Boundary terms in a cluster bound for the pair-hopping model on the body-centred cubic lattice at n = 1

Spin-½ electrons move on an infinite three-dimensional lattice. The bond vectors, in the lattice basis, are (1,0,0), (0,1,0), (0,0,1), (1,1,1). Each site has eight bonds.

  H = Σ_bonds [−t T_ij − W P_ij] + Σ_sites (U/2) q_i²,

with T_ij = Σ_σ (c†_iσ c_jσ + h.c.), q_i = n_i − 1 and P_ij = c†_i↑ c†_i↓ c_j↓ c_j↑ + h.c. Here t = 1, W = −1 and U = −2. There is n = 1 electron per site, and e is the ground-state energy per site.

Take the cluster 000 011 101 110 111 222, with sites numbered 1 to 6 in that order. Sites are named by position, so 100 is the site at (1,0,0). Which equalities between the means of equivalent operators raise its lower bound on e most, starting from equal weights?

Bounds are rounded outwards (lower ones down, upper ones up). Gaps and percentages come from the printed numbers.

Averaging a ground state over the lattice's symmetries keeps its energy and gives equivalent terms equal means. So if a cluster operator h has the same total coefficient, for each type of term, as one cell of H, then e = ⟨h⟩, which is at least the lowest level λ of h over all sectors of particle number and Sᶻ. Particle–hole symmetry makes a chemical potential unnecessary. A cluster's means refer to the lowest state of h, or to a mixture if there are several. The cluster has the bonds 15 25 35 45 56. Equal weights give
  h = −0.8(T_15 + T_25 + T_35 + T_45 + T_56) − (1/6)(q_1² + q_2² + q_3² + q_4² + q_5² + q_6²) + 0.8(P_15 + P_25 + P_35 + P_45 + P_56),
and e ≥ −4.3961. The largest sector has 400 states. Some of the means that should agree are (uncertified)
  q_1² 0.724, q_2² 0.724, q_5² 0.576, q_6² 0.724.

Upper bounds come from trial states. Uncorrelated sites, filled at random so as to minimize just the on-site terms, have energy −1. A Hartree–Fock state in a doubled cell (densities that differ by up to 0.82 on equivalent sites) gives e ≤ −2.4602. Separate rods holding 7/12 of the bonds, in matrix-product states of bond dimension 50, give e ≤ −2.4037. A gap is the distance from a lower bound to −2.4602, relative to the energy −1 + 2.4602 = 1.4602 gained over the uncorrelated sites.

If operators F and G are equivalent in the lattice, a multiple of F − G may be added to h, and the best one forces ⟨F⟩ = ⟨G⟩. Below, operators are averaged over the permutations generated by (3 4) and (2 3). For the type of operator whose means disagree most, among simple ones on up to three orbitals, imposing just the most violated relation gives
  q_6² − q_5², with mean 0.148: e ≥ −4.3747.
Each step below makes such trials and keeps the best, reoptimizing all coefficients. An arrow is a translation, and ~ another symmetry.
step | F | G | their sites | ⟨F⟩, ⟨G⟩ before | both after | lower bound | its rise as a share of the starting gap
1 | q_6² | q_5² | 222 → 111 | 0.724, 0.576 | 0.608 | −4.3747 | 1.1%
2 | q_2² | q_5² | 011 → 111 | 0.742, 0.608 | 0.675 | −4.3271 | 2.5%
3 | q_1² | q_2² | 000 → 011 | 0.779, 0.675 | 0.691 | −4.3147 | 0.6%

At step 2 the largest mismatch, 0.214 between q_2² T_56 and q_6² T_25, would have gained 0.0276, against 0.0476 for the one kept. Every step only shifts weight between terms that h already had. Rounded to three decimals, the final certificate adds to h
  0.224(q_6² − q_5²) + 0.896(q_2² − q_5²) + 0.224(q_1² − q_2²).
With 0, 1, 2, … electrons the lowest levels are about −1.00, −2.30, −3.91, −3.87, −4.22, −4.09, −4.315, −4.09, −4.22, −3.87, −3.91, −2.30, −1.00. The proved minimum gives e ≥ −4.3147.

Optimizing the weights of H's terms imposes 7 relations and gives −4.3147. Whole families, with S_i the spin at i, X_ij = Σ_σ (c†_iσ c_jσ + h.c.)(n_i,−σ − ½), Y_ij = Σ_σ (c†_iσ c_jσ + h.c.)(n_i,−σ − n_j,−σ)², S_ij = ½ c†_i σ c_j + h.c. (σ being the Pauli matrices) and R_kij = c†_k↑ c†_k↓ (c_i↓ c_j↑ + c_j↓ c_i↑) + h.c., add next to nothing to that. The trials were of q_i q_j, S_i·S_j, P_ij, X_ij, Y_ij, q_i² q_j², q_k T_ij, S_k·S_ij, R_kij, q_k² T_ij and q_k² S_i·S_j, alone and in combination.

The gap 1.8545 of the best bound splits among the terms of H by the difference of their uncertified means:
term | coefficient per site | mean in the bound | in the best trial state | part of the gap
q_i² | −1 | 0.691 | 0.584 | 0.107
T_ij | −4 | 0.702 | 0.500 | 0.808
P_ij | 4 | −0.204 | 0.031 | 0.940

Result: −4.3147 ≤ e ≤ −2.4602, a gap of 127%. The lower bound comes from step 3, as worked above.